Two qubits with XY exchange, and two modes with transverse and bond coupling

With Pauli matrices X, Y, Z and untruncated oscillators a and b, in units of a's quantum,
H = 0.5(Z₁ + Z₂) + 0.25(X₁X₂ + Y₁Y₂) + a†a + 2b†b + (0.3X₁ + 0.15X₂)(a + a†) + 0.25(X₁X₂ + Y₁Y₂)(b + b†).
Bound the ground energy E from below, by sums of squares and by constraints on the ground state's moments.

Bounds are rounded outwards (lower ones down, upper ones up). Gaps and percentages come from the printed numbers, unless stated otherwise.

H is real and commutes with Z₁Z₂(−1)^(a†a). A Ritz state with up to 6 quanta gives E ≤ −1.05198921, which is S ≈ 0.0520 below the uncoupled level at −1.000. Dropping the squares A†A with A = 0.3X₁ + 0.15X₂ + a and 2A†A with A = 0.125(X₁X₂ + Y₁Y₂) + b leaves −0.175 + 0.5(Z₁ + Z₂) + 0.16X₁X₂ + 0.25Y₁Y₂ + 0.0625Z₁Z₂, so E ≥ −1.1166, a gap of 1.2 S.

Any other squares A†A may be dropped too, if what remains acts on the qubits alone. Letting A combine a, a†, b, b† and qubit operators of the same symmetry gives −1.0544, closing 96% of that gap. Further terms in A, the best pair first, with the runners-up in brackets:
iZ₁Y₂b and iZ₁Y₂b†: −1.0534, 98% closed (in their place, the pair with iZ₁Y₂a would reach about −1.0534 and that with Z₁X₂b −1.0534).
Z₁Z₂a and Z₁Z₂a†: −1.05251, 99% closed (in their place, the pair with Z₁a would reach about −1.05258 and that with Y₁Y₂a −1.05263).
Z₁X₂b and Z₁X₂b†: −1.05215, 99.8% closed (in their place, the pair with X₂b would reach about −1.05227 and that with iY₁Z₂b −1.05237).

Pruned and rounded, such a certificate is H = R + Σ Qᵢⱼvᵢ†vⱼ, with Q positive semidefinite and given by its lower triangle:
v = (X₁, X₁Z₂, iY₁Z₂, Z₁X₂, iZ₁Y₂, a, Z₁Z₂a, Z₁Z₂a†, Z₁X₂b, iZ₁Y₂b),
Q = [0.033; −0.017, 0.173; 0.051, −0.195, 0.279; 0, 0.135, −0.139, 0.176; 0, −0.132, 0.142, −0.173, 0.173; 0, 0, 0, 0, 0, 0.001; 0.007, −0.067, 0.228, −0.056, 0.097, 0, 0.97; 0.007, −0.067, 0.072, −0.056, 0.053, 0, 0, 0.029; 0.017, 0.019, 0, 0.059, −0.058, 0, 0, 0, 0.154; 0.231, −0.017, 0.25, 0.058, −0.059, 0, 0, 0, 0, 1.846].
Expanding reproduces H's terms with oscillators, for example:
X₁a: 0.228 + 0.072 = 0.3
X₂a: 0.097 + 0.053 = 0.15
X₁X₂b: 0.25
Y₁Y₂b: 0.231 + 0.019 = 0.25
a†a: 0.001 + 0.97 + 0.029 = 1
b†b: 0.154 + 1.846 = 2
b: 0.059 − 0.059 = 0
iY₁a: 0.067 − 0.067 = 0
iY₂a: 0.056 − 0.056 = 0
Z₂b: −0.058 + 0.058 = 0
What remains is R = −0.863 + 0.11Z₁ + 0.188Z₂ − 0.034X₁X₂ − 0.02Y₁Y₂ + 0.102Z₁Z₂, whose lowest eigenvalue gives E ≥ −1.06. This short version closes 88% of the first gap.

Allowing every A that is linear in the oscillators is the same as minimizing ⟨H⟩ over moments of degree 2 with all ⟨A†A⟩ ≥ 0, and gives −1.0519953. An eigenstate also has ⟨[H, O]⟩ = 0, which that optimum violates. For example, with shares from unrounded bounds:
[H, X₁X₂b²] = −0.5b + 0.5Z₁Z₂b − 4X₁X₂b² + i(X₁Y₂b² + Y₁X₂b²) has the mean 0.0013. Imposed alone, it closes 1.8% of what is left.
A ground state has ⟨O†[H, O]⟩ ≥ 0 as well, since O cannot lower its energy. The cases that limit the fourth moments are
O = a²: ⟨0.6X₁a†²a + 0.3X₂a†²a + 2a†²a²⟩ ≤ 0.
O = ab: ⟨0.3X₁a†b†b + 0.15X₂a†b†b + 0.25(X₁X₂a†b†a + Y₁Y₂a†b†a) + 3a†b†ab⟩ ≤ 0.
O = b²: ⟨0.5(X₁X₂b†²b + Y₁Y₂b†²b) + 4b†²b²⟩ ≤ 0.

In the table O runs over the products whose commutator fits the degree, and ⟨Oᵢ†[H, Oⱼ]⟩ is a positive matrix.
constraints | moments | lower bound | gap/S | time
degree 2: squares | 65 | −1.0519953 | 1.2e-4 | 10 ms
and [H, O] | 65 | −1.0519941 | 9.4e-5 | 20 ms
and O†[H, O] | 65 | −1.0519941 | 9.4e-5 | 30 ms
degree 4: squares alone | 291 | −1.0519953 | 1.2e-4 | 0.1 s
and O†[H, O] for O = a², ab, b² | 291 | −1.05198926 | 9.6e-7 | 0.2 s
and [H, O] | 291 | −1.05198925 | 7.7e-7 | 0.2 s
and O†[H, O] | 291 | −1.05198922 | 1.9e-7 | 0.9 s
Squares of degree 4 alone gain nothing, as their quartic terms cannot cancel. The solver's residuals are bounded with the ground state's ‖aᵏψ‖ ≤ 0.45ᵏ and ‖bᵏψ‖ ≤ 0.25ᵏ, which follow from taking those powers for O. Maximizing ⟨H⟩ under the last row's constraints gives E ≤ −1.0519892 with no trial state.

With ⟨H⟩ held below the Ritz bound, the sixth row encloses these moments of the equal mixture of ground states:
moment | first row's optimum (uncertified) | proved
⟨Z₁⟩ | −0.955 | [−0.9552, −0.9551]
⟨Z₂⟩ | −0.994 | [−0.9941, −0.9940]
⟨X₁X₂⟩ | 0.050 | [0.0495, 0.0496]
⟨Y₁Y₂⟩ | −0.022 | [−0.0219, −0.0218]
⟨X₁a⟩ | −0.156 | [−0.1560, −0.1559]
⟨X₂a⟩ | −0.054 | [−0.0540, −0.0539]
⟨X₁X₂b⟩ | −0.005 | [−0.0047, −0.0046]
⟨Y₁Y₂b⟩ | −0.001 | [−0.0014, −0.0013]
⟨a²⟩ | 0.055 | [0.0548, 0.0549]